Raising a lower bound a few operators at a time: 6 electrons in 5 orbitals of FeH₄

FeH₄, tetrahedral at the metal. Bond lengths in Å: Fe–H3, Fe–H5 1.60. We keep 6 electrons in 5 localized RHF/def2-SVP orbitals, and freeze the other 24. Filled in the mean field: 1 = dx²−y²(Fe), 2 = σ(Fe–H3), 3 = σ(Fe–H5). Empty: 4 = σ*(Fe–H3), 5 = σ*(Fe–H5).

Let a_p and b_p remove an up and a down electron from orbital p, and E_pq = a_p†a_q + b_p†b_q. Then H = Σ h_pq E_pq + ½ Σ (pq|rs) (E_pq E_rs − δ_qr E_ps) is defined by these rounded integrals, with h_pq = h_qp and (pq|rs) = (qp|rs) = (rs|pq). Any others are set to zero. That can drop small repulsion integrals, apart from their mean field, which we add to h. With that and the rounding, this H is only a model of the active space. Energies are in millihartree.
h11 = −3423, h22 = −2492, h33 = −2492, h44 = −2513, h55 = −2513, h14 = 15, h15 = 15, h23 = 64, h24 = −454, h25 = 167, h34 = 167, h35 = −454, h45 = 372
(11|11) = 944, (11|22) = 450, (11|33) = 450, (11|44) = 612, (11|55) = 612, (22|22) = 551, (22|33) = 282, (22|44) = 469, (22|55) = 352, (33|33) = 551, (33|44) = 352, (33|55) = 469, (44|44) = 533, (44|55) = 449, (55|55) = 533
(12|12) = 9, (13|13) = 9, (14|14) = 18, (15|15) = 18, (23|23) = 3, (24|24) = 144, (25|25) = 11, (34|34) = 11, (35|35) = 144, (45|45) = 27
(11|23) = −31, (11|24) = 189, (11|25) = −56, (11|34) = −56, (11|35) = 189, (11|45) = −100, (22|15) = −8, (22|23) = −8, (22|24) = −59, (22|25) = −21, (22|34) = −22, (22|35) = 76, (22|45) = −27, (33|14) = −8, (33|23) = −8, (33|24) = 76, (33|25) = −22, (33|34) = −21, (33|35) = −59, (33|45) = −27, (44|13) = −4, (44|15) = −6, (44|23) = −18, (44|24) = 57, (44|25) = −39, (44|34) = −33, (44|35) = 113, (44|45) = −57, (55|12) = −4, (55|14) = −6, (55|23) = −18, (55|24) = 113, (55|25) = −33, (55|34) = −39, (55|35) = 57, (55|45) = −57
(12|14) = 11, (12|35) = −3, (13|15) = 11, (13|24) = −3, (14|15) = −3, (14|45) = 2, (15|45) = 2, (23|24) = −10, (23|25) = 5, (23|34) = 5, (23|35) = −10, (23|45) = 8, (24|25) = −14, (24|34) = −15, (24|35) = 48, (24|45) = −36, (25|34) = 8, (25|35) = −15, (25|45) = 14, (34|35) = −14, (34|45) = 14, (35|45) = −36

E₀ is the lowest energy of this finite-basis H for N↑ = 3 up and N↓ = 3 down electrons. Write u_p = a_p†a_p and d_p = b_p†b_p for the occupations. ⟨H⟩ is linear in the moments, the expectation values of normal-ordered products, which make up the reduced density matrices (RDMs). As H is real, we can take the state to be real, so that a product and its adjoint have the same moment. We also average every state over exchanging up and down, so that ⟨d1⟩ = ⟨u1⟩ and so on. Minimizing ⟨H⟩ over all values of the moments that meet a chosen set of necessary conditions is a semidefinite program, and gives a lower bound (the variational 2-RDM method, or bootstrap).

The N-representability conditions that we impose are:
- Sum rules: ⟨(N↑ − 3)X⟩ = ⟨(N↓ − 3)X⟩ = 0, where X is 1, a_p†a_q or b_p†b_q.
- Box bounds: a product of occupations has a moment between 0 and 1, and any other moment is within ±0.5.
- ⟨A†A⟩ ≥ 0 for each single operator A that is a product of one or two creators or annihilators.
- The square O†O has ⟨O†O⟩ ≥ 0 for every real combination O of the operators in a chosen basis, so that their moment matrix ⟨A†B⟩ is positive semidefinite. It has a block for each way of changing N↑ and N↓, up to exchanging them: a†a (with b†b and 1), a†b, aa, ba, a†a†, a†b†, a and a†. Complete blocks give the P (pair), Q (hole pair) and G (particle–hole) conditions.

This H is small enough to diagonalize, so we do that first. To make a trial state, we take the main kets of the exact lowest state, and optimize and round their amplitudes. This trial state, which we don't normalize, gives an upper bound. In its kets, pq creates the singlet pair a_p†b_q† + a_q†b_p†, and pp creates a_p†b_p†.
ψ = 200|11 22 33⟩ − 37|11 22 55⟩ − 37|11 33 44⟩ + 10|11 22 35⟩ + 10|11 24 33⟩ − 9|11 22 34⟩ + 9|11 22 45⟩ − 9|11 25 33⟩ + 9|11 33 45⟩ − 8|11 23 44⟩ + 8|11 23 45⟩ − 8|11 23 55⟩ + 6|11 44 55⟩ − 5|22 33 44⟩ − 5|22 33 55⟩ − 3|11 22 44⟩ − 3|11 24 35⟩ − 3|11 33 55⟩ + 3|22 33 45⟩ + 2|11 25 44⟩ + 2|11 34 55⟩
Its energy is U ≈ −10148.122, and its correlation energy, counted from its first ket, is 66. The orbitals hold 2.00, 1.91, 1.91, 0.10 and 0.10 electrons, each rounded separately. By the gap we mean U minus the lower bound, and by a gain or loss a rise or fall of the lower bound. We also solve with complete blocks beforehand, and use that bound and E₀ to judge our progress and decide when to stop.

We start with the operators that come nearest to annihilating ψ, those whose ⟨A†A⟩ in ψ is under 0.3 times its average over all states with this number and spin:
Block a†a: all but the constant, u1, u2, u3, a4†a1, a4†a2, a4†a3, a5†a1, a5†a2, a5†a3, d1, d2, d3, b4†b1, b4†b2, b4†b3, b5†b1, b5†b2 and b5†b3
Block a†b: all but a4†b1, a4†b2, a4†b3, a5†b1, a5†b2 and a5†b3
Block aa: all but a2a1, a3a1 and a3a2
Block ba: all but b1a1, b2a1, b3a1, b1a2, b2a2, b3a2, b1a3, b2a3 and b3a3
Block a†a†: all but a2†a5†, a3†a4† and a4†a5†
Block a†b†: all but a4†b4†, a4†b5†, a5†b4† and a5†b5†
Block a: a4, a5
Block a†: a1†, a2†, a3†
The bound is then −10802.

At each step we look for single operators or small groups that would rule out the current minimizer, and shortlist them, mainly by cheap estimates that use ψ. We try each candidate by solving again, and keep the one that raises the bound most per operator. Those that we show or work through are picked afterwards: the winner, and a sample that favours large gains and violations. Choices are made before rounding, and ties or very near ties are broken arbitrarily. Gains, losses and computed bounds follow from the rounded gaps, so a very small gain or loss shows as zero. Moments, matrix entries, weights and other diagnostics are each rounded from unrounded values, so they can disagree in the last digits, or show as zero when small. Numbers are computed in floating point unless they are called proved. Proved bounds are rounded outwards, and the windows between them come from the printed numbers, as do percentages. By the minimizer we mean the optimal moments, taken near their analytic centre if they aren't unique.

The dual solution is a certificate: it writes ⟨H⟩ as the bound plus nonnegative terms, such as weighted squares. A term's slack is its value in ψ, so the slacks add up to the gap and show where the bound, or ψ, falls short. In a tight certificate, an operator's square can therefore have a large weight only if the operator nearly annihilates ψ. A certificate's split into squares isn't unique, so squares that we quote in different places can come from different splits.

Step 1. The gap is 654. We try 31 candidates, and show 12.
Slack in each block or other part of the certificate, leaving out any that rounds to zero: box bounds 572, single operators 26, a†a 18, a†b 5, ba 10, a†b† 23.
Terms with most slack, taking at most one from each block: 288(0.5 + ⟨a2†b2†b4a4⟩) has 95; 288(0.5 + ⟨a3†b3†b5a5⟩) has 95.
(a) The minimizer has ⟨a2†a3†a5a4⟩ = −0.5 (−0.01 in ψ; coefficient 160 in ⟨H⟩, counting every term with this moment), ⟨a2†b3†b4a4⟩ = 0.5 (0.03 in ψ; coefficient −60 in ⟨H⟩), ⟨u2u4⟩ = 0.28 (0.01 in ψ), ⟨u2⟩ = 0.78, ⟨u4⟩ = 0.47, ⟨u5⟩ = 0.47, ⟨u3u4⟩ = 0.31, ⟨u3u5⟩ = 0.28 and ⟨a3†b4†b3a5⟩ = 0.06. For O = a4†a2 + 0.9 a3†a5 − 0.9 b3†b4,
⟨O†O⟩ = [⟨u2⟩ − ⟨u2u4⟩] + 0.81[⟨u5⟩ − ⟨u3u5⟩] + 0.81[⟨u4⟩ − ⟨u3u4⟩] + 1.8⟨a2†a3†a5a4⟩ − 1.8⟨a2†b3†b4a4⟩ − 1.62⟨a3†b4†b3a5⟩ = 0.50 + 0.15 + 0.13 − 0.90 − 0.90 − 0.10 = −1.12, against 0.90 in ψ.
Adding a4†a2 would constrain ⟨a2†b2†b4a4⟩, ⟨a2†b3†b5a4⟩, ⟨a2†a3†a5a4⟩, ⟨a2†b3†b4a4⟩ and ⟨a2†b2†b5a4⟩, whose box-bound terms have slack 95 + 86 + 78 + 28 + 26 = 313. It gains 274.
(b) The minimizer has ⟨u2d3⟩ = 0.59 and ⟨u4d4⟩ = 0.18. For O = b4a4 − 0.7 b2a3,
⟨O†O⟩ = ⟨u4d4⟩ + 0.49⟨u2d3⟩ − 1.4⟨a2†b3†b4a4⟩ = 0.18 + 0.29 − 0.70 = −0.23, against 0.44 in ψ.
Adding b2a3 would constrain ⟨a2†b3†b5a4⟩, ⟨a2†b3†b4a4⟩, ⟨a2†b3†b5a5⟩ and ⟨a2†b3†b4a5⟩, whose box-bound terms have slack 86 + 28 + 28 + 15 = 157. It gains 94.
(c) For O = b4†b2 − 0.9 a3†a4 + 0.9 b3†b5,
⟨O†O⟩ = [⟨u2⟩ − ⟨u2u4⟩] + 0.81[⟨u4⟩ − ⟨u3u4⟩] + 0.81[⟨u5⟩ − ⟨u3u5⟩] − 1.8⟨a2†b3†b4a4⟩ + 1.8⟨a2†a3†a5a4⟩ − 1.62⟨a3†b4†b3a5⟩ = 0.50 + 0.13 + 0.15 − 0.90 − 0.90 − 0.10 = −1.12, against 0.90 in ψ.
Adding b4†b2 would constrain ⟨a2†b2†b4a4⟩, ⟨a2†b3†b5a4⟩, ⟨a2†a3†a5a4⟩, ⟨a2†b3†b4a4⟩ and ⟨a2†b2†b5a4⟩, whose box-bound terms have slack 95 + 86 + 78 + 28 + 26 = 313. It gains 274.
Gains from other candidates: a5†a2 → 109; a5†a3 → 274; b5†b3 → 274; a4†b2, a5†b2 and a5†b3 → 346; a4†b3 → 125; b1a1 → 46; b3a3 → 77; a4†b4†, a5†b4† and a5†b5† → 504; a5†b5† → 173.
We keep a4†a2, which moves an electron from σ(Fe–H3) to σ*(Fe–H3).

Step 2. The gap is 380. We try 31 candidates, and show 14.
Slack by part: box bounds 243, single operators 14, a†a 93, a†b 4, ba 3, a†a† 1, a†b† 22.
(a) The minimizer has ⟨u1d1⟩ = 0 (1.00 in ψ), ⟨a1†b1†b4a4⟩ = −0.5 (−0.02 in ψ; coefficient 36 in ⟨H⟩), ⟨u4⟩ = 0.40 (0.05 in ψ), ⟨u1⟩ = 0.50 and ⟨u4d4⟩ = 0.19. For O = a1†b1† + 0.7 a4†b4†,
⟨O†O⟩ = [1 − 2⟨u1⟩ + ⟨u1d1⟩] + 0.49[1 − 2⟨u4⟩ + ⟨u4d4⟩] + 1.4⟨a1†b1†b4a4⟩ = 0.00 + 0.19 − 0.70 = −0.51, against 0.43 in ψ.
Adding a4†b4† would constrain ⟨a1†b1†b4a4⟩ and ⟨a3†b3†b4a4⟩, whose box-bound terms have slack 17 + 11 = 28. It gains 46.
(b) The minimizer has ⟨a3†b3†b4a4⟩ = −0.5 (−0.01 in ψ; coefficient 22 in ⟨H⟩), ⟨a3†b3†b5a5⟩ = −0.5 (−0.17 in ψ; coefficient 288 in ⟨H⟩), ⟨u3d3⟩ = 0.43 (0.94 in ψ), ⟨u5d5⟩ = 0.23 and ⟨a4†b4†b5a5⟩ = −0.09. For O = b3a3 + 0.9 b4a4 + 0.9 b5a5,
⟨O†O⟩ = ⟨u3d3⟩ + 0.81⟨u4d4⟩ + 0.81⟨u5d5⟩ + 1.8⟨a3†b3†b4a4⟩ + 1.8⟨a3†b3†b5a5⟩ + 1.62⟨a4†b4†b5a5⟩ = 0.43 + 0.15 + 0.19 − 0.90 − 0.90 − 0.15 = −1.18, against 0.68 in ψ.
Adding b3a3 would constrain ⟨a3†b3†b5a5⟩, ⟨a3†b3†b5a4⟩ and ⟨a3†b3†b4a4⟩, whose box-bound terms have slack 95 + 26 + 11 = 132. It gains 79.
(c) The minimizer has ⟨u5⟩ = 0.60 (0.05 in ψ), ⟨a2†b2†b5a5⟩ = −0.5 (−0.01 in ψ; coefficient 22 in ⟨H⟩), ⟨a1†b1†b5a5⟩ = −0.5 (−0.02 in ψ; coefficient 36 in ⟨H⟩), ⟨u2⟩ = 0.80, ⟨u2d2⟩ = 0.61 and ⟨a1†b1†b2a2⟩ = 0.00. For O = a5†b5† + 0.7 a1†b1† + 0.7 a2†b2†,
⟨O†O⟩ = [1 − 2⟨u5⟩ + ⟨u5d5⟩] + 0.49[1 − 2⟨u1⟩ + ⟨u1d1⟩] + 0.49[1 − 2⟨u2⟩ + ⟨u2d2⟩] + 1.4⟨a1†b1†b5a5⟩ + 1.4⟨a2†b2†b5a5⟩ + 0.98⟨a1†b1†b2a2⟩ = 0.03 + 0.00 + 0.00 − 0.70 − 0.70 + 0.00 = −1.37, against 0.91 in ψ.
Adding a5†b5† would constrain ⟨a3†b3†b5a5⟩, ⟨a2†b3†b5a5⟩, ⟨a1†b1†b5a5⟩ and ⟨a2†b2†b5a5⟩, whose box-bound terms have slack 95 + 28 + 17 + 11 = 151. It gains 173.
Gains from other candidates: a4†a3 → 56; a5†a2 → 73; a5†a3 → 154; b4†b2 → 12; b5†b1 → 17; b5†b2 → 59; b5†b3 → 140; a4†b2 → 16; a5†b3 → 131; b1a1 → 43; a4†b5† → 70.
We keep a5†b5†, which puts a pair into σ*(Fe–H5). The new certificate has a5†b5† in the square of a3†b3† + 0.54 a5†b5† + 0.13 a1†b1† + 0.11 a3†b4† + …, with weight 267, and its cross terms with a5†b5† supply all of the coefficient 288 of ⟨a3†b3†b5a5⟩ in ⟨H⟩.

Step 3. The gap is 206.8. We try 29 candidates.
As a check, we then solve for each operator not yet in block a†a, with these gains: the constant → 16.7; u1 → 8.1; u2 → 21.9; u3 → 24.5; a4†a1 → 10.9; a4†a3 → 57.0; a5†a1 → 3.2; a5†a2 → 25.8; a5†a3 → 54.2; d1 → 7.9; d2 → 19.2; d3 → 24.2; b4†b1 → 10.9; b4†b2 → 11.9; b4†b3 → 40.3; b5†b1 → 3.1; b5†b2 → 16.8; b5†b3 → 44.8.
And for each not yet in block a†b: a4†b1 → 22.3; a4†b2 → 15.2; a4†b3 → 44.4; a5†b1 → 5.7; a5†b2 → 6.9; a5†b3 → 42.1.
And for each not yet in block ba: b1a1 → 19.6; b2a1 → 0.0; b3a1 → 0.0; b1a2 → 0.0; b2a2 → 1.9; b3a2 → 11.5; b1a3 → 0.0; b2a3 → 11.5; b3a3 → 40.8.
And for each not yet in block a†a†: a2†a5† → 5.8; a3†a4† → 5.3; a4†a5† → 4.7.
And for each not yet in block a†b†: a4†b4† → 49.9; a4†b5† → 72.4; a5†b4† → 72.4.
The best of these is also the best of our candidates. We keep a4†b5†, which puts a pair into σ*(Fe–H3) and σ*(Fe–H5). The new certificate has a4†b5† in the square of a2†b3† − 0.64 a2†b2† + 0.53 a4†b5† − 0.47 a3†b3† + …, with weight 112, and its cross terms with a4†b5† supply all of the coefficient −56 of ⟨a3†b3†b5a4⟩ in ⟨H⟩.

If a square averages to −v at the minimizer, forcing it up to zero should raise the bound by about kv²/2, where k is its stiffness. A new operator often gains more than that, since it allows other squares too. One extra solve gives the stiffness of every square: 1/k = gᵀ(∇²Φ)⁻¹g, where g is the gradient of that average with respect to the independent moments, and Φ = −μ Σ log det is the interior-point solver's barrier, summed over the blocks and scalar inequalities, at the central path's point with μ = gap/200. These estimates can be a poor guide, so we leave them out at steps where box bounds account for much of the gap.

Step 4. The gap is 134.4. We try 30 candidates, and show 11.
Terms with most slack: the square of b2†b4 + 0.59 a3†a5 + 0.59 a4†a2 − 0.27 b4†b5 + … with weight 237 has 44; the square of a3†b3† − 0.99 a2†b3† + 0.93 a2†b2† + 0.63 a5†b5† + … with weight 79 has 29; 36(0.5 + ⟨a1†b1†b4a4⟩) has 17.
(a) The minimizer has ⟨a3†b3†b4a4⟩ = −0.5 (−0.01 in ψ; coefficient 22 in ⟨H⟩), ⟨u3u4⟩ = 0.20 (0.04 in ψ), ⟨u3⟩ = 0.84 and ⟨u4⟩ = 0.28. For O = b3†b4 + 0.6 a4†a3,
⟨O†O⟩ = [⟨u4⟩ − ⟨u3u4⟩] + 0.36[⟨u3⟩ − ⟨u3u4⟩] + 1.2⟨a3†b3†b4a4⟩ = 0.08 + 0.23 − 0.60 = −0.29, against 0.32 in ψ.
Adding a4†a3 would give the enlarged matrix the lowest eigenvalue −0.29, whose eigenvector's square has stiffness 770, which suggests a gain of 32. It gains 15.0.
(b) The minimizer has ⟨u3d4⟩ = 0.20 (0.04 in ψ). For O = a3†b4 − 0.6 a4†b3,
⟨O†O⟩ = [⟨u4⟩ − ⟨u3d4⟩] + 0.36[⟨u3⟩ − ⟨u3d4⟩] + 1.2⟨a3†b3†b4a4⟩ = 0.08 + 0.23 − 0.60 = −0.29, against 0.32 in ψ.
Adding a4†b3 would give eigenvalue −0.26 and stiffness 700, so we expect 24. It gains 10.7.
(c) The minimizer has ⟨a1†b1†b4a4⟩ = −0.5 (−0.02 in ψ; coefficient 36 in ⟨H⟩), ⟨u1d1⟩ = 0.45 (1.00 in ψ), ⟨u3d3⟩ = 0.76, ⟨u4d4⟩ = 0.12 and ⟨a1†b1†b3a3⟩ = 0.01. For O = b4a4 + 0.6 b1a1 + 0.4 b3a3,
⟨O†O⟩ = ⟨u4d4⟩ + 0.36⟨u1d1⟩ + 0.16⟨u3d3⟩ + 1.2⟨a1†b1†b4a4⟩ + 0.8⟨a3†b3†b4a4⟩ + 0.48⟨a1†b1†b3a3⟩ = 0.12 + 0.16 + 0.12 − 0.60 − 0.40 + 0.00 = −0.60, against 0.51 in ψ.
Adding b1a1 and b3a3 would give eigenvalue −0.44 and stiffness 770, so we expect 75. They gain 31.0, and separately they gain 13.1 and 15.9.
Gains from other candidates: u1 and u3 → 38.7; a4†a1 → 6.3; d1 and d3 → 37.2; b4†b2 → 7.4; a4†b1 → 16.3; b3a3 → 15.9; a4†b4† → 52.4; a5†b4† → 4.2.
We keep a4†b4†, which puts a pair into σ*(Fe–H3). To see why a2†b2† and a4†b4† go together, note that a2†b2†|11 33 44⟩ = a4†b4†|11 22 33⟩. These kets have amplitudes −37 and 200 in ψ, so they cancel in a2†b2† + 0.18 a4†b4†. Its square averages to 0.0044 in ψ, against 0.036 for a2†b2† alone. The new certificate has a4†b4† in the square of a2†b2† − 0.25 a2†b3† + 0.24 a1†b1† + 0.22 a4†b4† + …, with weight 337, and its cross terms with a4†b4† supply 149 of the coefficient 288 of ⟨a2†b2†b4a4⟩ in ⟨H⟩.

Step 5. The gap is 82.0. We try 29 candidates, and show 8.
Slack by part: a†a 40, a†b 2, ba 1, a†a† 2, a†b† 37.
Terms with most slack: the square of a3†a5 + 0.81 b2†b4 + 0.6 a4†a2 + 0.47 b3†b5 + … with weight 136 has 32; the square of a3†b3† − 0.67 a2†b3† + 0.55 a5†b5† + 0.35 a5†b3† + … with weight 149 has 22.
(a) The minimizer has ⟨a2†a3†a5a4⟩ = −0.26 (−0.01 in ψ; coefficient 160 in ⟨H⟩) and ⟨u2u4⟩ = 0.13 (0.01 in ψ). For A = b2†b4, B = a3†a5, C = b5†b3 and D = a4†a2,
⟨A†A⟩ = ⟨u4⟩ − ⟨u2u4⟩ = 0.09
⟨A†B⟩ = ⟨a2†b5†b3a4⟩ = 0.015, ⟨B†B⟩ = ⟨u5⟩ − ⟨u3u5⟩ = 0.16
⟨A†C⟩ = ⟨a2†a3†a5a4⟩ = −0.26, ⟨B†C⟩ = ⟨a3†b3†b5a5⟩ = −0.24, ⟨C†C⟩ = ⟨u3⟩ − ⟨u3u5⟩ = 0.75
⟨A†D⟩ = ⟨a2†b2†b4a4⟩ = −0.13, ⟨B†D⟩ = ⟨a2†a3†a5a4⟩ = −0.26, ⟨C†D⟩ = ⟨a2†b5†b3a4⟩ = 0.02, ⟨D†D⟩ = ⟨u2⟩ − ⟨u2u4⟩ = 0.77
So O = A + 0.9B + 0.6C + 0.4D has ⟨O†O⟩ = −0.21, against 0.23 in ψ.
Adding b5†b3 would give eigenvalue −0.15 and stiffness 2200, so we expect 25. It gains 28.1.
(b) The minimizer has ⟨u2a3†a5⟩ = 0.215 (0.03 in ψ; coefficient 284 in ⟨H⟩), ⟨u2u3⟩ = 0.754 (0.91 in ψ), ⟨u5⟩ = 0.249 (0.05 in ψ), ⟨u2⟩ = 0.906, ⟨u3⟩ = 0.841, ⟨u2u5⟩ = 0.194 and ⟨a3†a5⟩ = 0.161. For O = a2†a3† − 0.7 a2†a5†,
⟨O†O⟩ = [1 − ⟨u2⟩ − ⟨u3⟩ + ⟨u2u3⟩] + 0.49[1 − ⟨u2⟩ − ⟨u5⟩ + ⟨u2u5⟩] − 1.4[⟨u2a3†a5⟩ − ⟨a3†a5⟩] = 0.007 + 0.019 − 0.076 = −0.050, against 0.018 in ψ.
Adding a2†a5† would give eigenvalue −0.038 and stiffness 2700, so we expect 1.9. It gains 3.4.
Gains from other candidates: u2 → 19.1; u3 and b5†b3 → 44.2; a5†a3 and d3 → 43.3; d3 and b5†b3 → 43.5; b3a3 → 9.8; a5†b4† → 3.6.
We keep b5†b3, which moves an electron from σ(Fe–H5) to σ*(Fe–H5). Note that a3†a5|11 22 55⟩ = b5†b3|11 22 33⟩. These kets have amplitudes −37 and 200 in ψ, so they cancel in a3†a5 + 0.18 b5†b3. Its square averages to 0.0092 in ψ, against 0.040 for a3†a5 alone. The new certificate has b5†b3 in the square of a3†a5 + 0.63 b2†b4 − 0.49 d5 + 0.44 b5†b3 + …, with weight 145, and its cross terms with b5†b3 supply 127 of the coefficient 288 of ⟨a3†b3†b5a5⟩ in ⟨H⟩.

Step 6. The gap is 53.9. We try 31 candidates, and show 6.
Terms with most slack: the square of a3†a5 + b2†b4 + 0.45 a4†a2 + 0.45 b5†b3 + … with weight 115 has 19; the square of a2†b3† − 0.67 a2†b2† − 0.67 a3†b3† + 0.44 a4†b5† + … with weight 110 has 13.
add | lowest eigenvector of the enlarged matrix | eigenvalue −v | eigenvector's square in ψ | k | kv²/2 | gain
u1, u3, b4†b2 | 0.5 u3 − 0.4 a3†a5 − 0.4 a2†a4 − 0.3 b2†b4 + … | −0.18 | 0.071 | 1900 | 31 | 34.8
u2 | 0.5 a3†a5 + 0.5 b2†b4 − 0.3 u2 + 0.3 b3†b5 + … | −0.080 | 0.094 | 3500 | 11 | 15.4
u3 | 0.5 b2†b4 + 0.4 a3†a5 + 0.3 a2†a4 − 0.3 u3 + … | −0.094 | 0.11 | 2600 | 11 | 16.1
d2 | 0.5 a3†a5 + 0.4 b2†b4 + 0.3 b3†b5 − 0.3 d2 + … | −0.094 | 0.11 | 2600 | 11 | 16.1
b3a3 | 0.6 b5a5 − 0.4 b5a3 − 0.4 b3a5 + 0.2 b3a3 + … | −0.035 | 0.015 | 2900 | 1.8 | 2.7
a5†b4† | 0.5 a2†b3† + 0.5 a3†b2† + 0.3 a4†b5† + 0.3 a5†b4† + … | −0.068 | 0.10 | 4100 | 9.5 | 6.3
We keep u3, which counts the up electrons in σ(Fe–H5). The new certificate has u3 in the square of a3†a5 + 0.97 b2†b4 − 0.54 b4†b5 + 0.39 b3†b5 + 0.37 b5†b3 − 0.28 u3 + …, with weight 121, and its cross terms with u3 supply −52 of the coefficient −236 of ⟨d3a3†a5⟩ in ⟨H⟩.

Step 7. The gap is 37.8. We try 31 candidates, and show 9.
(a) The minimizer has ⟨a2†b3†b5a4⟩ = −0.15 (−0.05 in ψ; coefficient 192 in ⟨H⟩) and ⟨u3u5⟩ = 0.05 (0.01 in ψ). For A = a3†a5, B = a2†a4, C = b4†b2 and D = b5†b3,
⟨A†A⟩ = ⟨u5⟩ − ⟨u3u5⟩ = 0.078
⟨A†B⟩ = −⟨a2†a5†a4a3⟩ = 0.0318, ⟨B†B⟩ = ⟨u4⟩ − ⟨u2u4⟩ = 0.083
⟨A†C⟩ = ⟨a2†b3†b5a4⟩ = −0.152, ⟨B†C⟩ = ⟨a2†b2†b4a4⟩ = −0.184, ⟨C†C⟩ = ⟨u2⟩ − ⟨u2u4⟩ = 0.863
⟨A†D⟩ = ⟨a3†b3†b5a5⟩ = −0.180, ⟨B†D⟩ = ⟨a2†b3†b5a4⟩ = −0.152, ⟨C†D⟩ = −⟨a2†a5†a4a3⟩ = 0.032, ⟨D†D⟩ = ⟨u3⟩ − ⟨u3u5⟩ = 0.87
So O = A + 0.9B + 0.4C + 0.35D has ⟨O†O⟩ = −0.020, against 0.074 in ψ.
Adding b4†b2 would give eigenvalue −0.044 and stiffness 9400, so we expect 9.1. It gains 11.9.
(b) The minimizer has ⟨a2†b3†b5a4⟩ = −0.15 (−0.05 in ψ; coefficient 192 in ⟨H⟩) and ⟨a2†b3†b4a5⟩ = −0.13 (−0.04 in ψ; coefficient 32 in ⟨H⟩). For A = a2†b3†, B = a4†b5† and C = a5†b4†,
⟨A†A⟩ = 1 − ⟨u2⟩ − ⟨u3⟩ + ⟨u2d3⟩ = 0.037
⟨A†B⟩ = ⟨a2†b3†b5a4⟩ = −0.152, ⟨B†B⟩ = 1 − ⟨u4⟩ − ⟨u5⟩ + ⟨u4d5⟩ = 0.82
⟨A†C⟩ = ⟨a2†b3†b4a5⟩ = −0.133, ⟨B†C⟩ = ⟨a4†b5†b4a5⟩ = 0.02, ⟨C†C⟩ = 1 − ⟨u4⟩ − ⟨u5⟩ + ⟨u4d5⟩ = 0.82
So O = A + 0.2B + 0.2C has ⟨O†O⟩ = −0.010, against 0.046 in ψ.
Adding a5†b4† would give eigenvalue −0.051 and stiffness 3800, so we expect 4.9. It gains 4.8.
Gains from other candidates: u1 → 10.0; u1 and b4†b2 → 18.7; u2 → 1.6; d1 → 11.6; d1 and b4†b2 → 19.7; b2a2 → 1.7; a3†a4† → 2.0.
We keep b4†b2, which moves an electron from σ(Fe–H3) to σ*(Fe–H3). Note that a2†a4|11 33 44⟩ = b4†b2|11 22 33⟩. These kets have amplitudes −37 and 200 in ψ, so they cancel in a2†a4 + 0.18 b4†b2. Its square averages to 0.0092 in ψ, against 0.040 for a2†a4 alone. The new certificate has b4†b2 in the square of a3†a5 + 0.73 a2†a4 + 0.56 b2†b4 + 0.28 b4†b2 + …, with weight 158, and its cross terms with b4†b2 supply 87 of the coefficient 192 of ⟨a2†b3†b5a4⟩ in ⟨H⟩.

Step 8. The gap is 25.89. We try 30 candidates, and show 8.
Terms with most slack: the square of a3†a5 + 0.69 a2†a4 + 0.58 b2†b4 − 0.46 b4†b5 + … with weight 175 has 10; the square of a3†b3† + 0.85 a2†b2† − 0.7 a3†b2† − 0.54 a5†b3† + … with weight 145 has 5.
(a) The minimizer has ⟨u2u3⟩ = 0.85 (0.91 in ψ) and ⟨u3a2†a4⟩ = 0.07 (0.03 in ψ; coefficient 284 in ⟨H⟩). For A = a2†a3†, B = a3†a5† and C = a3†a4†,
⟨A†A⟩ = 1 − ⟨u2⟩ − ⟨u3⟩ + ⟨u2u3⟩ = 0.000
⟨A†B⟩ = ⟨a2†a5⟩ − ⟨u3a2†a5⟩ = 0.000, ⟨B†B⟩ = 1 − ⟨u3⟩ − ⟨u5⟩ + ⟨u3u5⟩ = 0.001
⟨A†C⟩ = ⟨a2†a4⟩ − ⟨u3a2†a4⟩ = −0.024, ⟨B†C⟩ = −⟨a4†a5⟩ + ⟨u3a4†a5⟩ = 0.019, ⟨C†C⟩ = 1 − ⟨u3⟩ − ⟨u4⟩ + ⟨u3u4⟩ = 0.043
So O = A − 0.8B + 0.7C has ⟨O†O⟩ = −0.033, against 0.0088 in ψ.
Adding a3†a4† would give eigenvalue −0.019 and stiffness 5600, so we expect 1.0. It gains 1.50.
(b) The minimizer has ⟨u2u4⟩ = 0.06 (0.01 in ψ) and ⟨u3a2†a4⟩ = 0.07 (0.03 in ψ; coefficient 284 in ⟨H⟩). For A = a2†a4, B = u3, C = d1 and D = b4†b2,
⟨A†A⟩ = ⟨u4⟩ − ⟨u2u4⟩ = 0.0741
⟨A†B⟩ = ⟨u3a2†a4⟩ = 0.0677, ⟨B†B⟩ = ⟨u3⟩ = 0.927
⟨A†C⟩ = ⟨d1a2†a4⟩ = −0.0008, ⟨B†C⟩ = ⟨u1d3⟩ = 0.851, ⟨C†C⟩ = ⟨u1⟩ = 0.892
⟨A†D⟩ = ⟨a2†b2†b4a4⟩ = −0.179, ⟨B†D⟩ = ⟨d3a2†a4⟩ = 0.060, ⟨C†D⟩ = ⟨u1a2†a4⟩ = 0.018, ⟨D†D⟩ = ⟨u2⟩ − ⟨u2u4⟩ = 0.87
So O = A − 0.6B + 0.6C + 0.2D has ⟨O†O⟩ = −0.013, against 0.024 in ψ.
Adding d1 would give eigenvalue −0.050 and stiffness 2700, so we expect 3.4. It gains 7.77.
Gains from other candidates: the constant → 5.16; u1 → 6.82; u1, d1 and d2 → 12.48; a4†a3 → 0.82; d3 → 0.14; b2a2 → 1.09.
We keep d1, which counts the down electrons in dx²−y²(Fe). Note that u3|11 22 33⟩ = d1|11 22 33⟩. So this ket of ψ is annihilated by u3 − d1. Its square averages to 0.048 in ψ, against 1.0 for u3 alone. The new certificate has d1 in the square of a3†a5 − 0.65 u3 − 0.59 u5 + 0.53 d1 + …, with weight 222, and its cross terms with d1 supply 234 of the coefficient 756 of ⟨d1a3†a5⟩ in ⟨H⟩.

Step 9. The gap is 18.12. We try 29 candidates, and show 10.
add | eigenvector | −v | in ψ | k | kv²/2 | gain
1 | 0.3 d5 + 0.3 u3 + 0.3 u5 − 0.5 + … | −0.0089 | 0.0089 | 44000 | 1.7 | 3.76
u2 | 0.5 u2 + 0.4 u4 − 0.3 u5 + 0.3 d4 + … | −0.022 | 0.0088 | 8400 | 2.0 | 5.10
d2 | 0.5 d2 + 0.3 u4 + 0.3 d4 − 0.3 d5 + … | −0.023 | 0.0080 | 7100 | 1.9 | 4.43
b5†b2 | 0.6 a3†a4 − 0.4 a2†a4 − 0.3 a3†a5 + 0.1 b5†b2 + … | −0.012 | 0.013 | 12000 | 0.86 | 2.33
a4†b2, a5†b2, a5†b3 | 0.6 a3†b5 + 0.5 a2†b4 − 0.5 a3†b4 + 0.2 a2†b5 + … | −0.017 | 0.010 | 3600 | 0.52 | 1.38
a5†b2, a5†b3 | 0.5 a3†b4 − 0.5 a3†b5 − 0.5 a2†b5 + 0.3 a5†b5 + … | −0.0063 | 0.0039 | 8300 | 0.16 | 0.55
b2a2 | 0.8 b4a4 − 0.4 b4a2 − 0.4 b2a4 + 0.2 b2a2 + … | −0.022 | 0.0058 | 5900 | 1.4 | 2.27
a2†a5† | 0.7 a2†a4† − 0.4 a1†a2† − 0.4 a3†a5† − 0.4 a2†a5† + … | −0.0011 | 0.0022 | 7000 | <0.01 | 0.01
a3†a4† | 0.8 a3†a5† − 0.5 a3†a4† − 0.4 a2†a4† − 0.1 a1†a3† + … | −0.0059 | 0.0028 | 9400 | 0.16 | 0.29
a5†b4† | 0.5 a2†b3† + 0.5 a3†b2† − 0.4 a3†b3† + 0.2 a5†b4† + … | −0.026 | 0.014 | 12000 | 4.1 | 2.90
We keep u2, which counts the up electrons in σ(Fe–H3). Note that u2|11 22 33⟩ = d1|11 22 33⟩. So this ket of ψ is annihilated by u2 − d1. Its square averages to 0.048 in ψ, against 1.0 for u2 alone. The new certificate has u2 in the square of b2†b4 − 0.92 u2 − 0.77 u4 + 0.54 d1 + …, with weight 127.

Step 10. The gap is 13.02. We try 30 candidates, and show 6.
Terms with most slack: the square of a3†a5 + 0.62 b2†b4 + 0.61 d1 + 0.49 a2†a4 + … with weight 276 has 5.4; the square of a2†b2† + a3†b3† − 0.59 a2†b3† − 0.58 a3†b2† + … with weight 105 has 3.8.
add | eigenvector | −v | in ψ | k | kv²/2 | gain
u1 | 0.5 d4 − 0.5 u1 − 0.4 u4 + 0.3 d1 + … | −0.0020 | 0.0025 | 18000 | 0.04 | 0.13
b4†b3 | 0.6 a2†a5 − 0.4 a3†a5 − 0.4 a2†a4 + 0.1 b4†b3 + … | −0.013 | 0.012 | 15000 | 1.3 | 3.01
b4†b3, b5†b2 | 0.5 a3†a4 + 0.4 a2†a5 − 0.4 a2†a4 − 0.4 a3†a5 + … | −0.025 | 0.012 | 10000 | 3.1 | 5.58
b5†b2 | 0.6 a3†a4 − 0.4 a2†a4 − 0.4 a3†a5 + 0.1 b5†b2 + … | −0.013 | 0.012 | 17000 | 1.4 | 2.98
b3a3 | 0.6 b5a5 − 0.4 b5a3 − 0.4 b3a5 + 0.1 b3a3 + … | −0.0036 | 0.0023 | 18000 | 0.12 | 0.13
a5†b4† | 0.5 a2†b3† + 0.5 a3†b2† − 0.4 a3†b3† + 0.2 a5†b4† + … | −0.026 | 0.013 | 14000 | 4.7 | 3.05
We keep a5†b4†, which puts a pair into σ*(Fe–H3) and σ*(Fe–H5).

Step 11. The gap is 9.97. We try 30 candidates, and show 8.
Slack by part: a†a 6.6, a†b 1.0, ba 0.4, a†b† 2.0.
add | eigenvector | −v | in ψ | k | kv²/2 | gain
a4†a3 | 0.6 b2†b4 − 0.3 u2 − 0.2 b3†b4 − 0.07 a4†a3 + … | −0.0032 | 0.0033 | 28000 | 0.14 | 0.80
a4†a3, a5†a2, a5†a3 | 0.5 b3†b5 + 0.5 b2†b4 + 0.4 a3†a5 + 0.2 a2†a4 + … | −0.012 | 0.0044 | 24000 | 1.7 | 4.88
a5†a2, a5†a3 | 0.6 b3†b5 + 0.4 a3†a5 + 0.3 b2†b4 − 0.3 u3 + … | −0.010 | 0.0064 | 27000 | 1.4 | 2.86
a5†a3 | 0.5 b3†b5 + 0.5 a3†a5 + 0.3 b2†b4 + 0.1 a5†a3 + … | −0.0064 | 0.0083 | 40000 | 0.82 | 1.43
a5†a3, b4†b3, b5†b2 | 0.5 a3†a5 + 0.5 a2†a4 + 0.4 b3†b5 + 0.2 b2†b4 + … | −0.013 | 0.0045 | 25000 | 2.1 | 4.21
b5†b2 | 0.6 a3†a5 + 0.4 a2†a4 − 0.3 u3 − 0.09 b5†b2 + … | −0.0057 | 0.0075 | 20000 | 0.32 | 1.47
b3a2, b2a3, b3a3 | 0.8 b5a5 − 0.3 b5a3 − 0.3 b3a5 + 0.2 b5a2 + … | −0.010 | 0.0032 | 8300 | 0.42 | 0.63
b3a3 | 0.7 b5a5 − 0.3 b5a3 − 0.3 b3a5 + 0.1 b3a3 + … | −0.0049 | 0.0021 | 15000 | 0.18 | 0.27
We keep a4†a3, a5†a2 and a5†a3.

Step 12. The gap is 5.09. We try 36 candidates.
Slack by part: a†a 3.3, a†b 0.5, ba 0.1, a†b† 1.2.
Terms with most slack: the square of b2†b4 + b3†b5 + 0.81 d1 + 0.72 a2†a4 + … with weight 133 has 2.0; the square of a1†b1† + 0.58 a2†b2† + 0.58 a3†b3† + 0.17 a4†b4† + … with weight 183 has 0.8.
The off-diagonal moments that lower the minimizer's energy most, relative to ψ, are ⟨d1a2†a4⟩ = 0.023 (0.029 in ψ; coefficient 756 in ⟨H⟩), ⟨d1a3†a5⟩ = 0.023 (0.029 in ψ; coefficient 756 in ⟨H⟩) and ⟨u1a2†a4⟩ = 0.024 (0.029 in ψ; coefficient 712 in ⟨H⟩).
As a check, we then solve for each operator not yet in block a†a, with these gains: the constant → 0.07; u1 → 0.07; a4†a1 → 0.04; a5†a1 → 0.04; d2 → 0.03; d3 → 0.03; b4†b1 → 0.03; b4†b3 → 0.14; b5†b1 → 0.03; b5†b2 → 0.14.
And for each not yet in block a†b: a4†b1 → 0.04; a4†b2 → 0.09; a4†b3 → 0.01; a5†b1 → 0.04; a5†b2 → 0.01; a5†b3 → 0.09.
And for each not yet in block ba: b1a1 → 0.00; b2a1 → 0.00; b3a1 → 0.00; b1a2 → 0.00; b2a2 → 0.01; b3a2 → 0.02; b1a3 → 0.00; b2a3 → 0.02; b3a3 → 0.01.
And for each not yet in block a†a†: a2†a5† → 0.01; a3†a4† → 0.01; a4†a5† → 0.04.
The best of these is also the best of our candidates. We keep b4†b3, which moves an electron from σ(Fe–H5) to σ*(Fe–H3).

Step 13. The gap is 4.95. We try 30 candidates, and show 9.
add | eigenvector | −v | in ψ | k | kv²/2 | gain
b5†b1 | 0.6 a1†a5 + 0.4 a1†a4 − 0.3 d5 + 0.05 b5†b1 + … | −0.0014 | 0.0028 | 10000 | 0.01 | 0.03
b5†b2 | 0.4 a3†a5 + 0.3 a2†a4 − 0.3 u3 − 0.04 b5†b2 + … | −0.00065 | 0.0033 | 370000 | 0.08 | 0.29
a4†b2 | 0.7 a2†b4 + 0.4 a2†b2 − 0.3 a5†b5 − 0.1 a4†b2 + … | −0.0021 | 0.0012 | 20000 | 0.04 | 0.09
a4†b2, a5†b3 | 0.6 a2†b4 + 0.5 a3†b5 + 0.3 a2†b2 − 0.3 a5†b5 + … | −0.0045 | 0.0021 | 5800 | 0.06 | 0.16
b1a1, b2a2, b3a3 | 0.6 b4a4 + 0.6 b5a5 + 0.2 b4a2 + 0.2 b2a4 + … | −0.011 | 0.0045 | 3400 | 0.21 | 0.30
b2a2, b3a3 | 0.6 b4a4 + 0.6 b5a5 + 0.2 b4a2 + 0.2 b2a4 + … | −0.0074 | 0.0035 | 3100 | 0.08 | 0.11
b2a3 | 0.5 b2a4 + 0.5 b5a3 − 0.4 b3a5 + 0.03 b2a3 + … | −0.00056 | 0.0013 | 75000 | 0.01 | 0.03
b3a3 | 0.7 b5a5 + 0.4 b4a2 + 0.4 b2a4 + 0.1 b3a3 + … | −0.0029 | 0.0024 | 4600 | 0.02 | 0.02
a4†a5† | 0.7 a1†a5† − 0.7 a1†a4† + 0.1 a1†a3† + 0.03 a4†a5† + … | −0.00069 | 0.00082 | 64000 | 0.02 | 0.05
We keep b5†b2, which moves an electron from σ(Fe–H3) to σ*(Fe–H5).

Step 14. The gap is 4.66. We try 35 candidates, and show 7.
add | eigenvector | −v | in ψ | k | kv²/2 | gain
a4†a1 | 0.7 b1†b4 + 0.4 b1†b5 − 0.3 u4 + 0.05 a4†a1 + … | −0.0013 | 0.0027 | 15000 | 0.01 | 0.04
a5†a1 | 0.7 b1†b5 + 0.4 b1†b4 − 0.3 u5 + 0.05 a5†a1 + … | −0.0013 | 0.0027 | 15000 | 0.01 | 0.04
a4†b2 | 0.7 a2†b4 + 0.4 a2†b2 + 0.3 a3†b3 − 0.1 a4†b2 + … | −0.0018 | 0.0014 | 25000 | 0.04 | 0.08
a5†b3 | 0.7 a3†b5 + 0.4 a3†b3 + 0.3 a2†b2 − 0.1 a5†b3 + … | −0.0018 | 0.0014 | 25000 | 0.04 | 0.08
b1a1, b2a2, b3a2, b3a3 | 0.7 b4a4 + 0.7 b5a5 + 0.2 b5a3 + 0.2 b2a4 + … | −0.012 | 0.0036 | 3500 | 0.25 | 0.53
b1a1, b2a2, b3a3 | 0.6 b4a4 + 0.6 b5a5 + 0.2 b4a2 + 0.2 b5a3 + … | −0.011 | 0.0043 | 3500 | 0.21 | 0.31
a4†a5† | 0.7 a1†a4† − 0.7 a1†a5† + 0.09 a1†a2† − 0.03 a4†a5† + … | −0.00059 | 0.00073 | 73000 | 0.01 | 0.04
We keep b1a1, b2a2, b3a2 and b3a3.

With 19 operators added, the bound is −10152.25 and the gap is 4.13. We stop here, because little is left to gain in this way.

To judge what completing one block would gain, we can add up kv²/2 over the negative eigenvectors that it would have at the last minimizer:
block | lowest eigenvalue | Σ kv²/2 | gain
a†a | −0.0022 | 0.04 | 0.11
a†b | −0.012 | 0.25 | 0.36
aa | 0.0007 | 0 | 0.00
ba | −0.0012 | 0.01 | 0.06
a†a† | −0.00053 | 0.01 | 0.06
Completing every block, which gives all of P, Q and G, would leave a gap of 3.54. Adding the T1 and T2 conditions as well, ⟨O†O + OO†⟩ ≥ 0 for every cubic O, would leave 0.460.

To see which of the first 13 choices still matter, we take each out of the final basis in turn:
operators | gain when added | loss if removed now
a4†a2 | 274 | 1.48
a5†b5† | 173 | 7.63
a4†b5† | 72.4 | 0.73
a4†b4† | 52.4 | 7.63
b5†b3 | 28.1 | 1.71
u3 | 16.1 | 1.97
b4†b2 | 11.9 | 1.71
d1 | 7.77 | 11.55
u2 | 5.10 | 1.97
a5†b4† | 3.05 | 0.73
a4†a3, a5†a2, a5†a3 | 4.88 | 2.22
b4†b3 | 0.14 | 0.32
b5†b2 | 0.29 | 0.32

Call an orbital full if it holds over 1.5 electrons in ψ, empty if under 0.5, and otherwise half-full. This is what the bound loses when a whole class of operators is taken out of the basis, leaving aside the constant and any linear operators:
takes electrons from | puts them into | operators | loss
full | full | 24 | 57.3
empty | full | 18 | 136.5
full | empty | 8 | 109.2
empty | empty | 12 | 10.76
empty, full | – | 18 | 0.31
empty, empty | – | 5 | 0.52
full, full | – | 4 | 0.53
– | full, full | 12 | 42.3
– | empty, full | 16 | 9.83
– | empty, empty | 4 | 26.3

The sum-of-squares certificate for the conditions that we chose, rounded to rational numbers and verified in exact arithmetic, proves E₀ ≥ −10152.25. These are some of its main squares:
weight | operator | slack
354 | a2†b2† − 0.26 a2†b4† − 0.26 a4†b2† + 0.17 a4†b4† + … | 0.14
354 | a3†b3† − 0.26 a3†b5† − 0.26 a5†b3† + 0.17 a5†b5† + … | 0.15
250 | a3†a5 + 0.64 b3†b5 + 0.51 d1 + 0.41 a2†a4 + … | 1.02
207 | a2†a4 + 0.7 b2†b4 − 0.39 u2 − 0.39 u4 + … | 0.57
83 | u4 − 0.88 u3 + 0.88 u2 − 0.7 u5 + … | 0.42
41 | b2a4 + 0.95 b5a3 + 0.71 b5a5 + 0.63 b4a4 + … | 0.24
Since a2†b4† puts an electron into the nearly full σ(Fe–H3), it nearly annihilates ψ, and its square averages to only 0.011 there.

With the trial state, we have proved −10152.25 ≤ E₀ ≤ −10148.12, a window of 4.13, or 6.3% of ψ's correlation energy. Our earlier diagonalization gave E₀ ≈ −10148.55, so the lower bound is off by 3.70 and the upper by 0.43.